Raising a lower bound with many small moment matrices: one N–O σ bond and one lone pair of nitrous acid with its N–O3 bond stretched to 1.65 Å

Nitrous acid (HNO₂, SMILES ON=O, with its heavy atoms numbered from the left), with its N–O3 bond stretched from 1.19 to 1.65 Å. We keep 4 electrons in 3 localized RHF/cc-pVDZ orbitals, and freeze the other 20. Filled in the mean field: 1 = p(O3), 2 = σ(N–O3). Empty: 3 = σ*(N–O3).

Let a_p and b_p remove an up and a down electron from orbital p, and E_pq = a_p†a_q + b_p†b_q. Then H = Σ h_pq E_pq + ½ Σ (pq|rs) (E_pq E_rs − δ_qr E_ps) is defined by these rounded integrals, with h_pq = h_qp and (pq|rs) = (qp|rs) = (rs|pq). Any others are set to zero. That can drop small repulsion integrals. With that and the rounding, this H is only a model of the active space. Energies are in millihartree.
h11 = −2084, h22 = −2385, h33 = −1955, h23 = 164
(11|11) = 688, (11|22) = 472, (11|33) = 606, (22|22) = 706, (22|33) = 594, (33|33) = 687
(12|12) = 22, (13|13) = 30, (23|23) = 179
(11|23) = −134, (22|23) = 87, (33|23) = −80
(12|13) = −16

E₀ is the lowest energy of this finite-basis H for 4 electrons with total spin 0. ⟨H⟩ is linear in the moments γ_pq = ⟨E_pq⟩ and Γ(pq|rs) = ⟨E_pq E_rs⟩ − δ_qr γ_ps, the spin-free one- and two-electron reduced density matrices (RDMs). As H is real, we can take the state to be real, with γ_pq = γ_qp and Γ(pq|rs) = Γ(rs|pq) = Γ(qp|sr). Minimizing ⟨H⟩ over all values of the moments that meet a chosen set of necessary conditions is a semidefinite program, and gives a lower bound (the variational 2-RDM method, or bootstrap).

Our operators are the excitations E_pq, the triplet excitations M_pq = √6 b_p†a_q, the singlet pairs S_pq = b_q a_p + b_p a_q, the triplet pairs T_pq = √6 a_q a_p, the hole pairs S† and T†, and c_p = √2 a_p and c†. The square roots only clear fractions. Averaging a state over all directions of its spin leaves γ and Γ unchanged, so we always do so, for trial states too. Then γ and Γ determine the averages of our operators' products. Normal ordering gives
⟨M_pq†M_rs⟩ = 3δ_pr γ_qs − Γ(qp|rs) − 2Γ(qs|rp)
⟨S_pq†S_rs⟩ = Γ(pr|qs) + Γ(ps|qr)
For holes, add 2δ_pq w_rs + 2δ_rs w_pq − δ_ps w_rq − δ_rq w_ps to each Γ(pq|rs), where w = δ − γ.

The N-representability conditions that we impose are:
- Sum rules, two for the number of electrons and one for the total spin: R = Σ γ_pp − 4, R_pq = Σ_r Γ(pq|rr) − 3γ_pq and V_pq = Σ_r Γ(pr|rq) are zero.
- Box bounds: 0 ≤ γ_pp ≤ 2, 0 ≤ Γ(pp|qq) ≤ 4, and any other γ is within ±1 and Γ within ±2.
- ⟨A†A⟩ ≥ 0 for each single operator A above.
- The square O†O has ⟨O†O⟩ ≥ 0 for every real combination O of the operators in a chosen basis, so that their moment matrix ⟨A†B⟩ is positive semidefinite. It has a block for each type of operator, and the constant 1 counts as type E. Complete blocks give the P (S, T), Q (S†, T†) and G (E, M) conditions. With only two holes, Q alone would already be exact.

This H is small enough to diagonalize, so we do that first. To make a trial state, we take the main kets of the exact lowest state, and optimize and round their amplitudes. This trial state, which we don't normalize, gives an upper bound. In its kets, pq creates the singlet pair a_p†b_q† + a_q†b_p†, and pp creates a_p†b_p†.
ψ = 200|11 22⟩ − 27|11 33⟩ − 11|22 33⟩ − 5|11 23⟩
Its energy is U ≈ −5725.750, and its correlation energy, counted from its first ket, is 26. The orbitals hold 1.99, 1.96 and 0.04 electrons, each rounded separately. By the gap we mean U minus the lower bound, and by a gain or loss a rise or fall of the lower bound. We also solve with complete blocks beforehand, and use that bound and E₀ to judge our progress and decide when to stop.

We start with an empty basis. The bound is then −7212.

Small matrices are cheaper than large ones, so instead of enlarging that basis we now choose small sets of operators of one type, and require each set's own moment matrix to be positive semidefinite. Sets may overlap. A step can start a new set, extend one, or merge two, and its cost is the number of new entries below the diagonal. At each step we look for moves that would rule out the current minimizer, and shortlist them by cheap estimates that use ψ. We try each candidate by solving again, and keep the one that gains most for its cost. Those that we show or work through are picked afterwards: the best of each sort of move, and a random sample of the others. Choices are made before rounding, and ties or very near ties are broken arbitrarily. Gains, losses and computed bounds follow from the rounded gaps, so a very small gain or loss shows as zero. Moments, matrix entries, weights and other diagnostics are each rounded from unrounded values, so they can disagree in the last digits, or show as zero when small. Numbers are computed in floating point unless they are called proved. Proved bounds are rounded outwards, and the windows between them come from the printed numbers, as do percentages. By the minimizer we mean the optimal moments, taken near their analytic centre if they aren't unique.

Step 1. The gap is 1486. We try 22 candidates, and show 5.
candidate | a violated O | ⟨O†O⟩ | in ψ | cost | gain
start {E11, E23, E32} | E23 + 0.7 E32 − 0.5 E11 | −4.2 | 1.8 | 3 | 590
start {E13, E21} | E13 − E21 | −4.0 | 0.05 | 1 | 64
start {E23, E32} | E23 + 0.6 E32 | −1.7 | 0.43 | 1 | 316
start {M22, M23} | M22 − M23 | −16 | 0.1 | 1 | 706
start {S11, S22, S33} | S33 + 0.7 S11 + 0.7 S22 | −11 | 2.9 | 3 | 368
We start {M22, M23}.

The dual solution is a certificate: it writes ⟨H⟩ as the bound plus nonnegative terms, such as weighted squares. A term's slack is its value in ψ, so the slacks add up to the gap and show where the bound, or ψ, falls short. In a tight certificate, an operator's square can therefore have a large weight only if the operator nearly annihilates ψ. A certificate's split into squares isn't unique, so squares that we quote in different places can come from different splits.

Step 2. The gap is 780. We try 23 candidates, and show 6.
Terms with most slack, taking at most one from each block: 179(2 + Γ(23|23)) has 311; 83(2 − Γ(12|31)) has 163; 43(2 − Γ(11|23)) has 89.
candidate | a violated O | ⟨O†O⟩ | in ψ | cost | gain
add M32 to {M22, M23} | M23 − 0.6 M32 | −5.0 | 1.3 | 2 | 334
start {E21, E31} | E21 − 0.6 E31 | −1.7 | 0.69 | 1 | 163
start {M21, M31} | M21 + 0.6 M31 | −5.0 | 2.4 | 1 | 137
start {M23, M33} | M23 − M33 | −12 | 0.2 | 1 | 278
start {S11†, S22†, S33†} | S11† + S22† + 0.7 S33† | −17 | 1.0 | 3 | 436
start {S22†, S33†} | S22† + 0.6 S33† | −3.4 | 0.85 | 1 | 333
We start {S22†, S33†}.

Step 3. The gap is 447. We try 21 candidates, and show 7.
candidate | a violated O | ⟨O†O⟩ | in ψ | cost | gain
add M11 to {M22, M23} | M11 + M23 | −12 | 0.1 | 2 | 276
start {E21, E31} | E21 − 0.6 E31 | −1.7 | 0.69 | 1 | 150
start {M11, M32} | M11 + 0.6 M32 | −5.1 | 2.1 | 1 | 233
start {M12, M13} | M12 + M13 | −12 | <0.1 | 1 | 278
start {M21, M31} | M21 + 0.6 M31 | −5.0 | 2.4 | 1 | 119
start {S11†, S22†} | S11† + S22† | −7.9 | 0.14 | 1 | 44
start {S11†, S23†} | S11† − S23† | −8.0 | 0.03 | 1 | 64
We start {M12, M13}.

Step 4. The gap is 168.9. We try 18 candidates, and show 8.
The minimizer has Γ(12|13) = 2 (0.00 in ψ; coefficient −32 in ⟨H⟩). For A = M12 and B = M31,
⟨A†A⟩ = 3γ22 − 2Γ(11|22) − Γ(12|21) = 0.00
⟨A†B⟩ = −3Γ(12|13) = −6, ⟨B†B⟩ = 3γ11 − 2Γ(11|33) − Γ(13|31) = 5.87
So O = A + 0.6B has ⟨O†O⟩ = −5.1, against 2.1 in ψ.
candidate | a violated O | ⟨O†O⟩ | in ψ | cost | gain
add M21 to {M12, M13} | M12 − M21 | −12 | 0.2 | 2 | 107.5
add M31 to {M12, M13} | M12 + 0.6 M31 | −5.1 | 2.1 | 2 | 104.6
add S11† to {S22†, S33†} | S11† + S22† | −7.9 | 0.14 | 2 | 100.0
start {E12, E13, E21} | E21 + 0.7 E12 − 0.7 E13 | −5.6 | 0.07 | 3 | 107.5
start {E12, E21} | E12 + E21 | −4.0 | 0.07 | 1 | 43.6
start {M12, M31} | M12 + 0.6 M31 | −5.1 | 2.1 | 1 | 58.4
start {M13, M21} | M13 + M21 | −12 | 0.1 | 1 | 63.6
start {S11†, S23†} | S11† − S23† | −8.0 | 0.03 | 1 | 64.0
We start {S11†, S23†}.

Step 5. The gap is 104.9. We try 18 candidates, and show 7.
Slack in each block or other part of the certificate, leaving out any that rounds to zero: box bounds 103, M 2.
Terms with most slack: 30(2 + Γ(13|13)) has 57; 22(2 + Γ(12|12)) has 44.
The minimizer has Γ(13|13) = −2 (−0.11 in ψ; coefficient 30 in ⟨H⟩), Γ(12|12) = −2 (0.01 in ψ; coefficient 22 in ⟨H⟩), Γ(11|11) = 1.99, Γ(22|22) = 1.96, Γ(23|23) = −0.27 and Γ(33|33) = 0.04. For O = S33 + 0.8 S11 + 0.5 S22,
⟨O†O⟩ = 2Γ(33|33) + 1.28Γ(11|11) + 0.5Γ(22|22) + 3.2Γ(13|13) + 2Γ(23|23) + 1.6Γ(12|12) = 0.08 + 2.55 + 0.98 − 6.40 − 0.54 − 3.20 = −6.53, against 2.8 in ψ.
candidate | a violated O | ⟨O†O⟩ | in ψ | cost | gain
merge {S22†, S33†} and {S11†, S23†} | S11† + S22† + 0.01 S23† | −7.9 | 0.14 | 4 | 102.7
add S11† to {S22†, S33†} | S11† + S22† | −7.9 | 0.14 | 2 | 99.9
add S33† to {S11†, S23†} | S11† + 0.6 S33† | −3.4 | 1.2 | 2 | 56.9
start {1, E23} | E23 − 0.6 | −0.80 | 0.45 | 1 | 1.6
start {M12, M21} | M12 − M21 | −12 | 0.2 | 1 | 43.9
start {S11, S22, S33} | S33 + 0.8 S11 + 0.5 S22 | −6.5 | 2.8 | 3 | 67.8
start {S11†, S33†} | S11† + 0.6 S33† | −3.4 | 1.2 | 1 | 55.0
We start {S11†, S33†}.

Step 6. The gap is 49.9. We try 18 candidates, and show 8.
Terms with most slack: 22(2 + Γ(12|12)) has 44.
The minimizer has Γ(22|23) = 0.96 (−0.05 in ψ; coefficient 174 in ⟨H⟩), γ22 = 1.96, Γ(22|22) = 1.96, Γ(22|33) = 0.11 and Γ(23|32) = −0.06. For O = M22 + 0.4 M32,
⟨O†O⟩ = [3γ22 − 3Γ(22|22)] + 0.16[3γ22 − 2Γ(22|33) − Γ(23|32)] − 2.4Γ(22|23) = 0.00 + 0.92 − 2.30 = −1.38, against 1.1 in ψ.
candidate | a violated O | ⟨O†O⟩ | in ψ | cost | gain
merge {S22†, S33†} and {S11†, S33†} | S11† + S22† | −7.8 | 0.14 | 1 | 44.9
merge {S22†, S33†} and {S11†, S23†} | S11† + S22† + 0.003 S23† | −7.8 | 0.14 | 4 | 47.7
add M21 to {M12, M13} | M12 − M21 | −12 | 0.2 | 2 | 43.8
add S11† to {S22†, S33†} | S11† + S22† | −7.8 | 0.14 | 2 | 44.9
start {M22, M32} | M22 + 0.4 M32 | −1.4 | 1.1 | 1 | 1.7
start {M32, M33} | M33 − 0.4 M32 | −1.5 | 1.1 | 1 | 1.9
start {S11, S22, S33} | S33 + 0.8 S11 + 0.8 S22 | −1.8 | 4.0 | 3 | 13.8
start {S11†, S22†} | S11† + S22† | −7.8 | 0.14 | 1 | 43.0
We merge {S22†, S33†} and {S11†, S33†}.

Step 7. The gap is 5.01. We try 19 candidates, and show 6.
Slack by part: box bounds 2.1, M 1.0, S† 1.9.
The minimizer has γ23 = 0.98 (−0.04 in ψ; coefficient 328 in ⟨H⟩). For A = S23†, B = S33† and C = S22†,
⟨A†A⟩ = 2 − γ22 − γ33 + Γ(22|33) + Γ(23|32) = 0.00
⟨A†B⟩ = −2γ23 + 2Γ(23|33) = −2.02, ⟨B†B⟩ = 4 − 4γ33 + 2Γ(33|33) = 3.83
⟨A†C⟩ = −2γ23 + 2Γ(22|23) = −0.02, ⟨B†C⟩ = 2Γ(23|23) = −0.52, ⟨C†C⟩ = 4 − 4γ22 + 2Γ(22|22) = 0.07
So O = A + 0.5B + 0.3C has ⟨O†O⟩ = −1.2, against 0.92 in ψ.
candidate | a violated O | ⟨O†O⟩ | in ψ | cost | gain
merge {S11†, S23†} and {S11†, S22†, S33†} | S23† + 0.5 S33† + 0.3 S22† | −1.2 | 0.92 | 2 | 2.79
add M32 to {M22, M23} | M22 + 0.4 M32 | −1.4 | 1.1 | 2 | 2.07
start {E11, E23, E32} | E23 − 0.6 E11 + 0.4 E32 | −1.8 | 1.7 | 3 | 1.90
start {E21, E31} | E21 + 0.4 E31 | −0.40 | 0.38 | 1 | 1.30
start {M21, M31} | M21 + 0.4 M31 | −1.4 | 1.2 | 1 | 1.52
start {S12†, S13†} | S12† − S13† | −0.17 | 0 | 1 | 2.54
We start {S12†, S13†}.

Step 8. The gap is 2.474. We try 19 candidates, and show 7.
Slack by part: box bounds 2.08, M 0.12, S† 0.27.
Terms with most slack: 1.0(2 − Γ(11|23)) has 2.1.
candidate | a violated O | ⟨O†O⟩ | in ψ | cost | gain
merge {S11†, S23†} and {S11†, S22†, S33†} | S23† + 0.4 S33† + 0.3 S22† | −1.1 | 0.58 | 2 | 2.468
add S22† to {S11†, S23†} | S23† − 0.7 S11† + 0.5 S22† | −0.019 | 0.0001 | 2 | 0.376
start {E21, E31} | E21 + 0.4 E31 | −0.45 | 0.38 | 1 | 1.424
start {E22, E23} | E23 − 0.4 E22 | −0.93 | 0.74 | 1 | 1.596
start {S23†, S33†} | S23† + 0.4 S33† | −1.0 | 0.71 | 1 | 1.938
start {T12, T13} | T13 − 0.4 T12 | −1.3 | 1.2 | 1 | 1.444
start {c2, c3} | c3 − 0.4 c2 | −0.44 | 0.39 | 1 | 1.376
We start {S23†, S33†}.

Step 9. The gap is 0.536. We try 12 candidates, and show 5.
Terms with most slack: the square of S23† + … with weight 34 has 0.21; the square of S23† − 0.25 S11† with weight 32 has 0.19.
candidate | a violated O | ⟨O†O⟩ | in ψ | cost | gain
merge {S11†, S23†} and {S11†, S22†, S33†} | S22† + S23† + 0.1 S33† | −0.045 | 0.0004 | 2 | 0.530
add M32 to {M22, M23} | M22 − M23 + 0.15 M32 | −0.070 | 0.0094 | 2 | 0.325
add M33 to {M22, M23} | M33 + 0.2 M23 | −0.0043 | 0.00002 | 2 | 0.088
add S23† to {S11†, S22†, S33†} | S22† + S23† + 0.1 S33† | −0.045 | 0.0004 | 3 | 0.530
start {M23, M32, M33} | M33 + 0.9 M23 − 0.1 M32 | −0.056 | 0.0001 | 3 | 0.325
We merge {S11†, S23†} and {S11†, S22†, S33†}.

We stop here, because little is left to gain in this way. We end with 5 sets and 10 entries, for which the bound is −5725.756 and the gap is 0.006:
set | loss if removed
M22, M23 | 0.000
M12, M13 | 0.000
S12†, S13† | 2.216
S23†, S33† | 0.000
S11†, S22†, S23†, S33† | 500
Merging all the sets of each type would take 21 entries and leave a gap of 0.006.

Completing every block, which gives all of P, Q and G, would leave a gap of 0.006. Adding the T1 and T2 conditions as well, ⟨O†O + OO†⟩ ≥ 0 for every cubic O, would leave 0.006.

For a proof in whole numbers, we take the conditions that we chose, and leave out operators or split blocks wherever that loses little. We then search for whole numbers near their sum-of-squares certificate for 20⟨H⟩, by lattice reduction and simulated annealing, having found nothing good enough for 10⟨H⟩. Each Gram matrix Z below is given by its lower triangle. It is positive semidefinite, since in Gaussian elimination every pivot is positive, and so Σ Z_AB ⟨A†B⟩ ≥ 0.

S12†: 7140
S13†: −690 1850
Pivots: 7140, 1783

S23†: 7804
S22†: 1680 6934
S11†: −160 110 2236
S33†: 10 895 150 129
Pivots: 7804, 6572, 2230, 0.05

Sum rules: −10933 R + 4271 R11 − 1971 R22 − 3980 R23 + 5999 R33 − 1863 V11 − 4837 V22 + 740 V23 + 613 V33
Subtract the averages of all these from 20⟨H⟩. For example, these coefficients of 20⟨H⟩ split as follows:
γ23: 6560 = −5380 (S†) + 11940 (sum rules)
Γ(11|23): −5360 = −1380 (S†) − 3980 (sum rules)
Γ(12|21): 440 = 7140 (S†) − 6700 (sum rules)
Γ(22|23): 3480 = 6720 (S†) − 3240 (sum rules)
Γ(23|23): 3580 = 3580 (S†)
The remainder is −114516 + 48Γ(22|33), which by the box bounds is at least −114516.
So E₀ ≥ −114516/20. The computed bound was −5725.756, so this shorter proof gives up 0.044.

With the trial state, we have proved −5725.800 ≤ E₀ ≤ −5725.749, a window of 0.051, or 0.20% of ψ's correlation energy. Our earlier diagonalization gave E₀ ≈ −5725.756, so the lower bound is off by 0.044 and the upper by 0.007.